Delsarte–Yudin bounds for 32 pure states on ℂP² with the Coulomb repulsion 1/r

N = 32 pure states of a system with 3 levels act as classical particles. Unit vectors x and y have the distance r = √(1 − |⟨x,y⟩|²). The energy E sums 1/r over all 496 pairs, and E₀ is its minimum.

Bounds are rounded outwards (lower ones down, upper ones up). Gaps come from the printed bounds, and shares of the gap are rounded so that they add up.

With t = |⟨x,y⟩|², a pair has f(t) = 1/(1 − t)^(1/2). The zonal polynomials of ℂP² are P₁ = (3t − 1)/2, P₂ = (10t² − 8t + 1)/3, P₃ = (35t³ − 45t² + 15t − 1)/4, P₄ = (126t⁴ − 224t³ + 126t² − 24t + 1)/5, … By the addition theorem, each structure factor S_k = 1 + (1/16) Σ_pairs P_k(t) is a sum of squares. For h = Σ c_k P_k,
E = 512 c₀ − 16 h(1) + Σ_pairs (f − h) + 16 Σ_(k≥1) c_k S_k,
so E₀ ≥ 512 c₀ − 16 h(1) if h ≤ f and c₁, c₂, … ≥ 0.

Where should h touch f? The uniform moments are ⟨t^j⟩ = 1/3, 1/6, 1/10, 1/15, … If S₁ to S_m vanished, a particle's 31 partners would have Σ t^j = 32⟨t^j⟩ − 1 = 29/3, 13/3, 11/5, 17/15, … up to j = m. Rule m, the Gauss or Radau quadrature for these sums, puts w partners at each root t of a polynomial. As f's derivatives are nonnegative, its Hermite interpolant there is an h ≤ f. Each has c_k ≥ 0, and proves E₀ ≥ 16 Σ w f. The last column is the rule's own 1 + Σ w P_(m+1)(t), which no real configuration can make negative. All entries are calculated from the unrounded t and w.
m | polynomial | t (w) | f(t) | lower bound | S_(m+1)
1 | 93t − 29 | 0.312 (31) | 1.205 | 597.9 | −4.4
2 | t(29t − 13) | 0 (9.44), 13/29 (21.56) | 1.000, 1.346 | 615.47 | −2.3
3 | 115t² − 74t + 7 | 0.115 (16.24), 0.528 (14.76) | 1.063, 1.456 | 620.053 | 0.47
At m = 4 the rule needs w = −11 at t = 0. Rule 3 has S₅ = 3.2, S₆ = 0.030, S₇ = 0.28, S₈ = 1.6, S₉ = 0.99, and nothing negative up to k = 16, so by duality those degrees add nothing.

For an explicit h of degree 3, round the nodes to 0.1, 0.1, 0.55, 0.55 (doubled where h is tangent). Calculated unrounded and shown to 6 decimals, f's divided differences are
order 0: 1.054093, 1.054093, 1.490712, 1.490712
order 1: 0.585607, 0.970265, 1.656347
order 2: 0.854797, 1.524625
order 3: 1.488508
h = 1.054093 + 0.585607(t − 0.1) + 0.854797(t − 0.1)² + 1.488508(t − 0.1)²(t − 0.55)
= 0.995893 + 0.593269t − 0.261584t² + 1.488508t³
= 1.298903 + 0.851404 P₁ + 0.495663 P₂ + 0.170115 P₃.
Here f − h = (t − 0.1)²(t − 0.55)² f⁽⁴⁾(ξ)/24 ≥ 0, h(1) = 2.816085 and E₀ ≥ 619.98.

The best of 1000 numerical descents has, numerically, 19 kinds of site, with t from 0.003 to 0.605. Its verified energy gives 620.053 ≤ E₀ ≤ 620.587. Random positions average 661.33, so the correlation energy (the amount that the upper bound saves) is 40.74. Relative to the correlation energy, the gap is 56% at degree 1, 13% at 2 and 1.3% at 3.

Of the remaining gap of 0.534, Σ (f − h) supplies 77.1% (all shares are uncertified, and from unrounded values). Here the trial's pairs are assigned to the relaxed optimum's nearest shell in t:
r | partners, relaxed | partners, trial | share of gap
0.687 | 14.8 | 14.31 | 41.7%
0.941 | 16.2 | 16.69 | 35.4%
The S_k supply 22.9%. Forbidding P_k at degree 3 adds the last column to the relative gap. A 0 means zero within the solvers' tolerance.
k | c_k | relaxed S_k | trial S_k | share of gap | loss
1 | 0.844 | 0 | 0.00016 | 0.4% | 257%
2 | 0.478 | 0 | 0.0053 | 7.6% | 54%
3 | 0.162 | 0 | 0.031 | 14.9% | 11%

No slack term can exceed the gap, so a ground state has every r ≥ 0.35 (by interval bounds on the last f − h; the trial's least is 0.628) and S₁ ≤ 0.534/(16c₁) ≤ 0.040.